Cutting a 16-site piece of the square lattice into fragments: lower bounds in the Hubbard model

The sites, with one orbital each, lie on a square grid:

 1   2   3   4   5
 6   7   8   9  10  11
    12  13  14  15  16

The 23 nearest-neighbour bonds are 1–2–3–4–5, 6–7–8–9–10–11, 12–13–14–15–16, 1–6, 2–7, 3–8, 4–9, 5–10, 7–12, 8–13, 9–14, 10–15 and 11–16. The Hamiltonian is H = −t Σ hᵢⱼ + Σ εᵢnᵢ + U Σ nᵢ↑nᵢ↓, where hᵢⱼ = Σσ (c†ᵢσ cⱼσ + h.c.) hops along a bond. Here t = 1 and U = 8, so energies are in units of t. The site energy εᵢ is −2 on sites 7 and 10, and 0 elsewhere.

We bound E₀, the lowest energy of this finite lattice model with 14 electrons, using interacting pieces of at most six sites.

Bounds are rounded outwards (lower ones down, upper ones up), unless marked “about”. Gaps and percentages come from the printed numbers.

From above, the best determinant found, which breaks spin symmetry with |n↑ − n↓| up to 0.94, gives −11.447 and a matrix-product state of bond dimension 200 gives E₀ ≤ −13.610, with a hopping energy of −13.9. For a lower bound, put xᵢ = nᵢ − 1 and qᵢ = xᵢ²/2. Since Σxᵢ = −2, the on-site terms equal 8Σqᵢ − 2x₇ − 2x₁₀ − 12, and any multiple μ(Σxᵢ + 2) can be subtracted. If H is cut into pieces, E₀ is at least the sum of their lowest eigenvalues, each taken over all electron numbers N and spins S (Anderson's bound).

Start with the bonds. Each term is shared equally among those of the 23 pieces that contain it. Here μ = −3.6, which leaves a constant of −4.8. Like pieces share a row.

piece | how many | N, S | energy ≥
−h₁₂ + 4q₁ + (8/3)q₂ + 1.8x₁ + 1.2x₂ | 4 | 2, 0 | −0.953
−h₁₆ + 4(q₁ + q₆) + 1.8(x₁ + x₆) | 2 | 2, 0 | −0.829
−h₂₃ + (8/3)(q₂ + q₃) + 1.2(x₂ + x₃) | 4 | 2, 0 | −1.071
−h₂₇ + (8/3)q₂ + 2q₇ + 1.2x₂ + 0.4x₇ | 2 | 2, 0 | −1.196
−h₃₈ + (8/3)q₃ + 2q₈ + 1.2x₃ + 0.9x₈ | 4 | 2, 0 | −1.156
−h₅,₁₀ + 4q₅ + 2q₁₀ + 1.8x₅ + 0.4x₁₀ | 4 | 2, 0 | −1.104
−h₇₈ + 2(q₇ + q₈) + 0.4x₇ + 0.9x₈ | 2 | 2, 0 | −1.258
−h₈₉ + 2(q₈ + q₉) + 0.9(x₈ + x₉) | 1 | 2, 0 | −1.237

So E₀ ≥ −4.8 − 4×0.953 − 2×0.829 − 4×1.071 − 2×1.196 − 4×1.156 − 4×1.104 − 2×1.258 − 1.237 = −29.739. The pieces' ground states disagree: ⟨q₆⟩ is 0.073 in {1, 6} but 0.127 in {6, 7} (the symmetry-averaged trial state has 0.054). Moving a little of a term to the piece where it contributes the higher energy raises the sum.

The next table tunes the shares, then adds a free-electron piece that spans the whole graph (its minimum is −Σ|one-electron levels|), and then lets overlapping pieces trade terms Sᵢ·Sⱼ, xᵢxⱼ and longer hops that cancel in the sum. Each entry has its own tuned μ.

pieces | how many | sites in each | equal | tuned | free piece | trades | gap/hopping energy | seconds
bonds | 23 | 2 | −29.45 | −28.80 | −22.32 | −22.32 | 63% | 0.9
stars (a site and its neighbours) | 16 | 3–5 | −19.66 | −17.56 | −17.56 | −17.41 | 27% | 2.1
connected triples | 48 | 3 | −23.07 | −21.68 | −20.37 | −19.69 | 44% | 4.7
squares | 8 | 4 | −17.62 | −17.28 | −17.28 | −17.21 | 26% | 0.8
connected sets of four | 99 | 4 | −21.66 | −16.85 | −16.85 | −16.58 | 21% | 69
fused squares (joined in pairs where they share a bond) | 9 | 6 | −16.60 | −15.43 | −15.43 | −15.38 | 13% | 24

For the fused squares, the three steps remove 39%, 0% and 2% of the equal shares' gap. Without the free piece, the tuned bonds do worse than simply dropping U, which gives about −26.60.

Here is a whole certificate on the fused squares, with the shares from the column “tuned” rounded. Here μ = −2.75, which leaves a constant of −6.5. Copies are images under the twofold symmetry of H. A piece's slack is its mean in the symmetry-averaged trial state less its bound.

piece | copies | N, S | energy ≥ | slack
−(h₁₂ + h₁₆ + h₆₇) − 0.83h₂₃ − 0.97h₂₇ − 0.3h₃₈ − 0.41h₇₈ + 8(q₁ + q₆) + 7.4q₂ + 3.16q₃ + 4.22q₇ + 1.2q₈ + 2.75(x₁ + x₆) + 2.54x₂ + 1.16x₃ + 0.48x₇ + 0.41x₈ | 2 | 5, 1/2 | −2.059 | 0.311
−0.17h₂₃ − 0.02h₂₇ − 0.27h₃₄ − 0.24h₃₈ − 0.14h₄₉ − 0.01h₇₈ − 0.12h₈₉ + 0.57q₂ + 1.87q₃ + 1.17q₄ + 0.04q₇ + 0.82q₈ + 0.56q₉ + 0.2(x₂ + x₉) + 0.58x₃ + 0.38x₄ + 0.27x₈ | 2 | 5, 1/2 | −0.400 | 0.112
−0.01(h₂₇ + h₇₈ + h₈,₁₃ + h₁₂,₁₃) − 0.02h₇,₁₂ + 0.03q₂ + 0.02q₃ + 0.13q₇ + 0.04(q₈ + q₁₃) + 0.14q₁₂ + 0.01(x₂ + x₃ + x₈) + 0.05x₁₂ + 0.02x₁₃ | 2 | 4, 0 or 5, 1/2 | −0.025 | 0.012
−0.72h₃₄ − 0.45h₃₈ − 0.99h₄₅ − 0.84h₄₉ − 0.98h₅,₁₀ − 0.37h₈₉ − 0.57h₉,₁₀ + 2.89q₃ + 6.72q₄ + 7.86q₅ + 1.89q₈ + 3.38q₉ + 3.61q₁₀ + 0.98x₃ + 2.33x₄ + 2.7x₅ + 0.62x₈ + 1.2x₉ + 0.27x₁₀ | 2 | 5, 1/2 | −1.977 | 0.479
−0.01(h₃₄ + h₃₈ + h₄₉ + h₈,₁₃ + h₉,₁₄ + h₁₃,₁₄) − 0.02h₈₉ + 0.06(q₃ + q₁₄) + 0.07(q₄ + q₁₃) + 0.11(q₈ + q₉) + 0.02(x₃ + x₄ + x₁₃ + x₁₄) + 0.04(x₈ + x₉) | 1 | 5, 1/2 | −0.030 | 0.012

So E₀ ≥ −6.5 − 2×2.059 − 2×0.400 − 2×0.025 − 2×1.977 − 0.030 = −15.452. The slacks of all copies add up to 1.840, which is this certificate's gap up to rounding, and 52% of that lies in the piece on {3, 4, 5, 8, 9, 10} and its image. The best entry in the table of all the cuts gives −15.38 ≤ E₀ ≤ −13.610.